A colour centre with 7 nuclei, in a field

An electron spin 1/2 has H = 300 Sᶻ + Σ A S·I (model values, MHz) with 1 × ¹³C (I = 1/2, A = 30), 3 × ¹³C (I = 1/2, A = 15), 2 × ¹³C (I = 1/2, A = 12) and 1 × ¹⁵N (I = 1/2, A = −60). Bound the lowest energy E at M = Sᶻ + Σ Iᶻ = 0 and 2.

Bounds are rounded outwards (lower ones down, upper ones up), and the pieces' minima and the coefficients in Hψ/ψ are rounded down. Gains and percentages come from the printed bounds.

A star of bonds has no sign problem, so by Perron–Frobenius each group's total spin K is maximal in the lowest state, K = (1/2, 3/2, 1, 1/2). Give each a piece A S·K + βSᶻ − μm, with m = Sᶻ + Kᶻ. These sum to H − μM if Σβ = 300 + 3μ, and then E ≥ μM + the sum of their minima. Their lower Breit–Rabi levels are −A/4 − μm − ½√(A²(K+½)² + 2Aβm + β²), or AK/2 ± β/2 − μm in the stretched states m = ±(K+½). With μ = 0, β = (132, 100, 68, 0) gives E ≥ −75.184 − 62.700 − 40.961 − 15.000 = −193.845 at every M.

Barta's bound is E ≥ min Hψ/ψ for any ψ > 0, with the off-diagonal elements made negative. View a group as 2K qubits with n up, and take ψ = Π zⁿ. To the diagonal energy, flip-flops add −Σ|A|z(2K − n)/2 with the electron up, and −Σ|A|n/(2z) with it down.

M = 0. The basis state Sᶻ = −1/2, Kᶻ = (1/2, 3/2, −1, −1/2) gives E ≤ −(300 + 30×1/2 + 15×3/2 − 12×1 + 60×1/2)/2 = −177.75. With μ = −7 the minima are:
  A = 30, β = 111, at m = 0: −7.5 − ½√(30² + 111²) ≥ −64.992
  A = 15, β = 111, at m = 0: −3.75 − ½√(30² + 111²) ≥ −61.242
  A = 12, β = 69, at m = −1/2: −3 − 3.5 − ½√(18² − 828 + 69²) ≥ −39.123
  A = −60, β = −12, at m = −1 (stretched): −15 + 6 − 7 ≥ −16.000
So E ≥ −64.992 − 61.242 − 39.123 − 16.000 = −181.357. With z = (8.1, 8.1, 2.5, 1), Hψ/ψ is at least:
  electron up, Σn = 3: −223.5 + 136.5n₁ + 68.25n₂ + 21n₃, least at (0, 0, 2, 1): −181.5
  electron down, Σn = 4: −140.25 − 16.852n₁ − 8.426n₂ − 8.4n₃, least at (1, 3, 0, 0): −182.38
So E ≥ −182.38 by Barta. Diagonalizing 22 states certifies [−179.1046, −179.1045], with ⟨Kᶻ⟩ ≈ (0.49, 1.40, −0.90, −0.50).

M = 2. The basis state Sᶻ = −1/2, Kᶻ = (1/2, 3/2, 1, −1/2) gives E ≤ −(300 + 30×1/2 + 15×3/2 + 12×1 + 60×1/2)/2 = −189.75. With μ = 9 the minima are:
  A = 30, β = 134, at m = 0: −7.5 − ½√(30² + 134²) ≥ −76.159
  A = 15, β = 101, at m = 1: −3.75 − 9 − ½√(30² + 3030 + 101²) ≥ −72.187
  A = 12, β = 70, at m = 1/2: −3 − 4.5 − ½√(18² + 840 + 70²) ≥ −46.436
  A = −60, β = 22, at m = −1 (stretched): −15 − 11 + 9 ≥ −17.000
So E ≥ −76.159 − 72.187 − 46.436 − 17.000 + 18 = −193.782. With z = (10.8, 22.3, 28.2, 1), Hψ/ψ is at least:
  electron up, Σn = 5: −891.9 + 177n₁ + 174.75n₂ + 175.2n₃, least at (0, 3, 1, 1): −192.45
  electron down, Σn = 6: −140.25 − 16.389n₁ − 7.837n₂ − 6.213n₃, least at (1, 3, 2, 0): −192.576
So E ≥ −192.576 by Barta. Diagonalizing 12 states certifies [−191.09108, −191.09107], with ⟨Kᶻ⟩ ≈ (0.50, 1.50, 1.00, −0.50).

Each bound's distance from the upper end of E's enclosure, relative to that end's gain below the basis state. The last two bounds optimize a log ψ that is quadratic in the n's:
M | gain | pieces | Barta | quadratic, lower | quadratic, upper
0 | 1.3545 | 166% | 242% | −179.126 (1.6%) | −179.1034 (0.081%)
2 | 1.34107 | 201% | 111% | −191.09108 (<0.01%) | −191.09107 (<0.01%)